Casimir bounds for Cu₅Ni₅Cr as an 11-site fragment of the square lattice

Sites 1, 2, 3, 9, 11 are Cu²⁺ (s = 1/2); site 4 is Cr³⁺ (s = 3/2); sites 5, 6, 7, 8, 10 are Ni²⁺ (s = 1). H = Σ J Sᵢ·Sⱼ over 14 bonds (model values, cm⁻¹):
J = 20 on 2–4, 3–4, 5–6, 6–9, 7–10, 8–9, 8–11, 10–11
J = 10 on 1–2, 1–3
J = −8 on 5–8, 7–8
J = −4 on 4–5, 4–7
Bound E₀, the lowest of its 31,104 energies, by splitting H into solvable pieces.

Bounds are rounded outwards (lower ones down, upper ones up). Gaps, the slack and its shares come from the printed numbers.

If H is a sum of pieces, E₀ is at least the sum of their lowest eigenvalues. S(A) sums the spins on the sites A, so S(A)² = Σ s(s+1) + 2Σ Sᵢ·Sⱼ. Two such spins of sizes a and b, coupled to c (written a ⊗ b → c), have S(A)·S(B) = [c(c+1) − a(a+1) − b(b+1)]/2. Images are under the 4 symmetries generated by (2 3) and (5 7)(6 10)(9 11).

Minimizing each bond, E₀ ≥ −2×10×(1/2)×(1/2 + 1) − 2×20×(1/2)×(3/2 + 1) − 2×4×1×(3/2) − 2×20×1×(1 + 1) − 2×8×1×1 − 4×20×(1/2)×(1 + 1) = −253. That would need S₁·S(2,3) = −2×0.75 = −1.5, below its minimum −1.

A star is a site with some of its neighbours. A linear program shares the couplings among stars:
  10 S₂·S(1,4) ≥ −10×(1/2)×(2 + 1) = −15; likewise S₃·S(1,4)
  10 S₄·S(2,3) ≥ −10×1×(3/2 + 1) = −25
  20 S₆·S(5,9) ≥ −20×1×(3/2 + 1) = −50; likewise S₁₀·S(7,11)
  20 S₈·S(9,11) ≥ −20×1×(1 + 1) = −40
  −4 S₄·S₅ ≥ −4×(3/2)×1 = −6; likewise S₄·S₇
  −8 S₅·S₈ ≥ −8×1×1 = −8; likewise S₇·S₈
Pairs in several pieces get their full J: 2×10 = 20 on 2–4 (and pairs equivalent by symmetry). So E₀ ≥ −2×15 − 25 − 2×50 − 40 − 2×6 − 2×8 = −223. Bicliques such as S(1,4)·S(2,3) gain nothing.

S(A)², S(B)² and S(A)·S(B) commute, so mixed pieces are solvable too, bonded or not:
  6 S(5,8)·S(6,9) + 0.75 S(5,8)² + 6 S(6,9)² is least at 2 ⊗ 3/2 → 1/2: 6×(−4.5) + 0.75×6 + 6×3.75 = 0 [2 images]
  10 S₂·S(1,4) ≥ −10×(1/2)×(2 + 1) = −15; likewise S₃·S(1,4)
  −4 S₄·S(5,7) ≥ −4×(3/2)×2 = −12
  −9.5 S₈·S(5,6) + 4.75 S(5,6)² is least at 1 ⊗ 1 → 2: −9.5×1 + 4.75×2 = 0 [2 images]
  −6 S₉·S(5,6) + 2.25 S(5,6)² is least at 1/2 ⊗ 0 → 1/2: −6×0 + 2.25×0 = 0 [2 images]
  14 S₉·S(6,8) + 1.75 S(6,8)² is least at 1/2 ⊗ 2 → 3/2: 14×(−1.5) + 1.75×6 = −10.5 [2 images]
  10 S₂·S₄ ≥ −10×(1/2)×(3/2 + 1) = −12.5; likewise S₃·S₄
Pairs in several pieces get their full J: 2×10 = 20 on 2–4; 9.5 + 6 + 4.5 = 20 on 5–6; 1.5 − 9.5 = −8 on 5–8; 6 − 6 = 0 on 5–9; 6 + 3.5 − 9.5 = 0 on 6–8; 14 + 12 − 6 = 20 on 6–9; 14 + 6 = 20 on 8–9 (and pairs equivalent by symmetry). Subtract the squares' s(s+1) terms, 50×2 + 12×0.75 = 109. So E₀ ≥ −2×15 − 12 − 2×10.5 − 2×12.5 − 109 = −197.

Any state's mean energy bounds E₀ from above. A collinear state with 2, 3, 6, 8, 10 down frustrates 5–8, 7–8 and gives −2×20 − 2×15 − 4×10 − 2×6 − 2×2.5 + 2×8 = −111. In a coupled state Sᵢ acts as gᵢS(A) (projection theorem), with g = 1 at first. Joining A to B adds the energy K times the product S(A)·S(B), where K = Σ J gᵢgⱼ over the bonds between them:
  Align S(1,4) to 2: g = 1/4 for s = 1/2 and 3/4 for s = 3/2.
  Align S(2,3) to 1: g = 1/2.
  Align S(9,11) to 1: g = 1/2.
  S₅ with S₆, 1 ⊗ 1 → 0: product (0 − 2 − 2)/2 = −2, K = 20, energy −40.
  S₈ with S(9,11), 1 ⊗ 1 → 0: product (0 − 2 − 2)/2 = −2, K = 2×20×(1/2) = 20, energy −40.
  S₇ with S₁₀, 1 ⊗ 1 → 0: product (0 − 2 − 2)/2 = −2, K = 20, energy −40.
  S(1,4) with S(2,3), 2 ⊗ 1 → 1: product (2 − 6 − 2)/2 = −3, K = 2×10×(1/4)×(1/2) + 2×20×(1/2)×(3/4) = 17.5, energy −52.5.
So E₀ ≤ −3×40 − 52.5 = −172.5, with S = 1 carried by S(1,2,3,4).

method | certified E₀ | relative gap to −178.96
14 bonds | ≥ −253.00 | 41%
+ 37 stars | ≥ −223.00 | 25%
+ 4 bicliques | ≥ −223.00 | 25%
13 pieces as above | ≥ −197.00 | 10%
best mixed pieces found on pairs, ≤ 6 connected sites, stars or bicliques (0.2 s) | ≥ −195.81 | 9.4%
SDP, ⟨O†O⟩ ≥ 0 for O linear in the spins (28 moments, <0.1 s) | ≥ −259.89 | 45%
SDP, O quadratic (527 moments, 0.4 s) | ≥ −181.32 | 1.3%
collinear | ≤ −111.00 | 38%
coupled | ≤ −172.50 | 3.6%
diagonalization (blocks ≤ 1215, 1 s) | −178.97 to −178.96 | 0

Uncertified ⟨Sᵢ·Sⱼ⟩, averaged over images, in the ground state (coupled state in brackets): −0.27 (−0.38) on 1–2, −1.19 (−1.13) on 2–4, 0.64 (0.00) on 4–5, −1.91 (−2.00) on 5–6, −0.21 (0.00) on 5–8, −0.24 (0.00) on 6–9, −0.95 (−1.00) on 8–9. The last split's slack, −178.96 + 197 = 18.04, divides among its pieces by how far their means in that state (from unrounded correlations) exceed their minima:
piece | mean | minimum | share with images
−4 S₄·S(5,7) | −5.15 | −12 | 38%
14 S₉·S(6,8) + 1.75 S(6,8)² | −8.9 | −10.5 | 18%
6 S(5,8)·S(6,9) + 0.75 S(5,8)² + 6 S(6,9)² | 1.55 | 0 | 17%
−9.5 S₈·S(5,6) + 4.75 S(5,6)² | 0.80 | 0 | 9%
−6 S₉·S(5,6) + 2.25 S(5,6)² | 0.70 | 0 | 8%
10 S₂·S₄ | −11.92 | −12.5 | 6%
10 S₂·S(1,4) | −14.64 | −15 | 4%

Diagonalization finds S = 1 for the ground state. It puts other total spins, led by 2, above −174.76, so at least 4.2 cm⁻¹ higher.